An electron in a disc with a magnetic field: hypervirial bounds

In effective atomic units, H = ½(−i∇ + A)² acts in the 2D continuum region r < 6, with ψ = 0 at r = 6. The vector potential A_φ = 0.05r describes a uniform field B = 0.1. States go as e^(imφ). Use moments of the density to locate E, the lowest level with m = −1, and its force on the wall at r = R = 6, meaning −∂E/∂R at fixed potential. Levels are counted within that sector.

Bounds, including intermediate ones, are rounded outwards (lower ones down, upper ones up), and the e at which the search starts is rounded down. Gaps come from the printed numbers.

Here ½(m/r + A_φ)² = 0.5/r² − 0.05 + 0.00125r². With r = 6x and e = 72E, u = √r × (radial function) obeys −u″ + Qu = eu, where Q = (3/4)/x² − 18/5 + (81/25)x². Let ∫u² dx = 1 and w = u′(1)². For g(0) = 0, the commutator with g∂ + ∂g gives ⟨Dg⟩ = g(1)w, where Dg = ½g‴ + 2(e − Q)g′ − Q′g. So
  g = x: w = 2e + 36/5 − (324/25)⟨x²⟩
  g = x²: w = 4e⟨x⟩ − (3/2)⟨1/x⟩ + (72/5)⟨x⟩ − (486/25)⟨x³⟩
  g = x³: w = 6e⟨x²⟩ + (108/5)⟨x²⟩ − (648/25)⟨x⁴⟩
  g = x⁴: w = 8e⟨x³⟩ + (15/2)⟨x⟩ + (144/5)⟨x³⟩ − (162/5)⟨x⁵⟩
  g = x⁵: w = 10e⟨x⁴⟩ + 24⟨x²⟩ + 36⟨x⁴⟩ − (972/25)⟨x⁶⟩
  g = x⁶: w = 12e⟨x⁵⟩ + (105/2)⟨x³⟩ + (216/5)⟨x⁵⟩ − (1134/25)⟨x⁷⟩
  g = x⁷: w = 14e⟨x⁶⟩ + 96⟨x⁴⟩ + (252/5)⟨x⁶⟩ − (1296/25)⟨x⁸⟩
If Dg > 0 inside and g(1) ≤ 0, the two sides have opposite signs, so no level has that e. Dg is linear in e, so checking two energies excludes all between. The windows below are placed knowing the levels, from local-energy bounds.

Since −0.05 + 0.00125r² ≥ −0.05, and the lowest level without it is at least 0.2039, E ≥ 0.1539. The search therefore starts at e = 11.

g = 3x − 10x² + 74x³ − 313x⁴ + 524x⁵ − 378x⁶ + 100x⁷ has g(1) = 0 and
  x·Dg = e(6x − 40x² + 444x³ − 2504x⁴ + 5240x⁵ − 4536x⁶ + 1400x⁷) + 15 + (108/5)x − (4983/2)x² + (353388/25)x³ − 28665x⁴ + (663648/25)x⁵ − (30942/5)x⁶ − (383328/25)x⁷ + (428652/25)x⁸ − 5184x⁹.
At e = 11 that is 15 + (438/5)x − (5863/2)x² + (475488/25)x³ − 56209x⁴ + (2104648/25)x⁵ − (280422/5)x⁶ + (1672/25)x⁷ + (428652/25)x⁸ − 5184x⁹, which stays above 0.057 on 0 < x < 1, coming closest near x = 0.25.
At e = 11.5 that is 15 + (453/5)x − (5903/2)x² + (481038/25)x³ − 57461x⁴ + (2170148/25)x⁵ − (291762/5)x⁶ + (19172/25)x⁷ + (428652/25)x⁸ − 5184x⁹, which stays above 0.068 on 0 < x < 1, coming closest near x = 0.51.
This excludes 11 ≤ e ≤ 11.5.

g = x − 143x³ + 661x⁴ − 1129x⁵ + 839x⁶ − 229x⁷ has g(1) = 0 and
  x·Dg = e(2x − 858x³ + 5288x⁴ − 11290x⁵ + 10068x⁶ − 3206x⁷) + (36/5)x + (9915/2)x² − (754944/25)x³ + (630843/10)x⁴ − (1473036/25)x⁵ + (74142/5)x⁶ + (808848/25)x⁷ − (951426/25)x⁸ + (296784/25)x⁹.
At e = 21 that is (246/5)x + (9915/2)x² − (1205394/25)x³ + (1741323/10)x⁴ − (7400286/25)x⁵ + (1131282/5)x⁶ − (874302/25)x⁷ − (951426/25)x⁸ + (296784/25)x⁹, which stays above 2.4x on 0 < x < 1, coming closest near x = 0.38.
At e = 28 that is (316/5)x + (9915/2)x² − (1355544/25)x³ + (2111483/10)x⁴ − (9376036/25)x⁵ + (1483662/5)x⁶ − (1435352/25)x⁷ − (951426/25)x⁸ + (296784/25)x⁹, which stays above 0.3x on 0 < x < 1, coming closest near x = 0.75.
This excludes 21 ≤ e ≤ 28.

Local-energy bounds show that the lowest level is the only one between e = 11.5 and 21, with the next Δ ≈ 34.5 higher. For each degree of g, linear programs extend chains of excluded windows inwards from those two values until the steps become small, each aimed part of the way to the known level and checked exactly. On what is left, any g with g(1) = 1 puts w between the extremes of Dg.
degree | new windows | e ≥ | e ≤ | gap/Δ | w ≥ | w ≤ | seconds
4 | 0 | 11.5 | 21.0 | 0.28 | 25 | 45 | 0.07
6 | 0 | 11.5 | 21.0 | 0.28 | 25 | 45 | 0.09
8 | 13 | 11.8 | 13.0 | 0.035 | 26.6 | 28.8 | 0.3
10 | 16 | 12.082 | 12.181 | 0.0029 | 27.12 | 27.32 | 0.4
12 | 16 | 12.1453 | 12.1526 | 2.1e-4 | 27.251 | 27.266 | 0.6
14 | 4 | 12.1481 | 12.1526 | 1.3e-4 | 27.2568 | 27.2653 | 0.4
16 | 6 | 12.1504 | 12.1522 | 5.2e-5 | 27.2612 | 27.2646 | 0.6
The best of these give 0.168755 ≤ E ≤ 0.168781, and the force w/(2R³) = w/432 lies between 0.0631046 and 0.0631125.

The eigenfunction has e ≈ 12.15, ⟨x⟩ ≈ 0.5468 and ⟨x²⟩ ≈ 0.3271 (uncertified), so the first relation reads w ≈ 24.30 + 7.20 − 4.24 ≈ 27.3.